The dipole moment μ_z of HSiC⁻ from density matrices under an energy cap

HSiC⁻ is linear, in the order H–Si–C along z. It has Si–H = 1.52 Å and Si–C = 1.69 Å. Ĥ is the Coulomb Hamiltonian of 10 electrons (12 more are frozen) in 9 orbitals: 5σ² 6σ² 7σ² 2π⁴ of Hartree–Fock (RHF) in aug-cc-pVDZ, and the 4 virtual combinations closest to the STO-3G space. Its rounded integrals define a finite-basis problem, not the continuum one. Energies are in mEh, with totals counted from E(RHF) = −327.176 Eh. The Fock levels are 5σ −607 (59% on C), 6σ −412 (46% on H), 7σ −166 (74% on C), 2π −85 (55% on Si), 8σ 422 (43% on Si), 3π 449 (55% on C) and 9σ 991 (59% on Si). Percentages are uncertified weights of orbitals on atoms and, below, of vectors in excitations i → a of the RHF determinant (only the largest are listed).

ψ is the lowest of 1436 ¹A₁ states (in C₂v), and A is the dipole moment μ_z, Σqz over all charges q, about the centre of nuclear charge (in D). Operators are projected on these states. Enclose ⟨A⟩ in ψ by semidefinite programs over the 570 elements of the one- and two-electron density matrices, given the electron number N, the spin S and an upper bound U on the energy. Bounds are rounded outwards. Widths are taken from the printed bounds; other table entries, intermediate steps and diagnostics use unrounded values.

The one-electron matrix of A has the rounded eigenvalues −8.7, −5.71 (×2), −4.44, −0.34, 1.58 (×2), 4.77, 9.68, and the frozen electrons add 7.43. Filling the unrounded ones from either end with 5 pairs gives A₋ = −42.4 ≤ A ≤ A₊ = 42. Shell by shell, RHF gives 7.429 (frozen electrons) − 2×2.977 (5σ) + 2×5.522 (6σ) − 2×5.121 (7σ) − 4×1.767 (2π) ≈ −4.79. Every state has ⟨O†O⟩ ≥ 0 for O ~ aa (D), a†a† (Q) and a†a (G), and ⟨O†O + OO†⟩ ≥ 0 for aaa (T1) and a†aa (T2). For O ~ a†a that keep its spin and spatial symmetry, the eigenstate ψ also obeys 12 Brillouin equations ⟨[Ĥ, O]⟩ = 0 (B) and, being the lowest, stability, ⟨[O†, [Ĥ, O]]⟩ ≥ 0 (St). So ⟨A⟩ lies between the extremes of A over all density matrices that pass these tests and have ⟨Ĥ⟩ ≤ U; no gap is needed. With U = −120.83, from full CI, verified dual solutions give these intervals, whose widths are in units of 0.255, the distance from RHF's −4.790 to the uncertified true −4.535:
conditions | largest block | seconds | energy ≥ | ⟨A⟩ | width
D and occupations ≤ 2 | 21 | 0.41 | −4813 | [−35.3, 32.9] | 270
DQ | 21 | 0.49 | −1164 | [−17.1, 14.8] | 130
DQG | 33 | 1.5 | −140 | [−7.2, −1.5] | 22
DQG + B | 33 | 1.3 | −140 | [−5.3, −3.2] | 8.2
DQG + T1 + T2 | 245 | 64 | −122.0 | [−5.3, −3.8] | 5.9
DQG + T1 + T2 + B | 245 | 60 | −122.0 | [−4.72, −4.31] | 1.6

B removes 63% of the DQG width. It cannot raise the energy bound, since the relaxed set is closed under orbital rotations. T1 and T2 take the distance from that bound to U from 19.17 to 1.17, for which a square-root law predicts a width of 5.7×√(1.17/19.17) ≈ 1.4; it is 1.5. Keeping occupations between 0 and 2, DQG + B gives [−5.4, −3.1] without D, [−5.6, −2.3] without Q and [−12.8, 12.5] without G.

On states of this N and S, with the squares O†O sorted by O's spin, the DQG certificates read, with rounded multipliers, A + 7.2 ⪰ 0.0730(U − Ĥ) + squares, whose mean in ψ includes 64% from singlet G, 12% from triplet G and 11% from singlet Q; and −1.5 − A ⪰ 0.0790(U − Ĥ) + squares, whose mean in ψ includes 60% from singlet G, 16% from triplet G and 14% from singlet Q. DQG's extreme one-electron density matrices (uncertified) differ most in:
element | of A | at the minimum | in ψ | at the maximum
7σ–8σ | 3.91 | −0.046 | 0.081 | 0.262
2π–3π | 3.63 | −0.109 | −0.028 | 0.024
6σ–8σ | 1.9 | −0.103 | −0.034 | −0.016
7σ | −5.12 | 1.948 | 1.943 | 1.865
The minimum has |⟨[Ĥ, O]⟩| = 200 for the rotation of 7σ into 8σ, and a violated doublet T2 condition, led by a†(2π) a(2π) a(3π). The maximum has |⟨[Ĥ, O]⟩| = 230 for the rotation of 7σ into 8σ, and a violated doublet T2 condition, led by a†(2π) a(2π) a(3π).

Looser caps give these intervals, beside the extremes over genuine states under the same cap:
cap U | all ¹A₁ states (uncertified) | DQG | DQG + B | DQG + B + St
none | – | [−42.4, 42.0] | [−39.4, 41.4] | [−19.5, 16.5]
0 (RHF) | [−11.3, 2.9] | [−11.8, 3.7] | [−6.8, −0.4] | [−6.8, −0.4]
−108.7 (CISD) | [−6.7, −2.2] | [−8.0, −0.7] | [−5.5, −2.9] | [−5.5, −2.9]
−120.83 (full CI) | [−4.580, −4.490] | [−7.2, −1.5] | [−5.3, −3.2] | [−5.3, −3.2]

Under the RHF and CISD caps, DQG + B gives a narrower interval than perfect knowledge of which density matrices belong to states would. With no cap, B and St leave 43% of DQG's interval, and B alone 96%. The RHF value, −4.78995, is first excluded by DQG + T1 + T2 + B, and that proves that correlation in this space raises ⟨A⟩ by 0.06 to 0.48 D. ⟨A⟩ is negative, as DQG is the first to prove.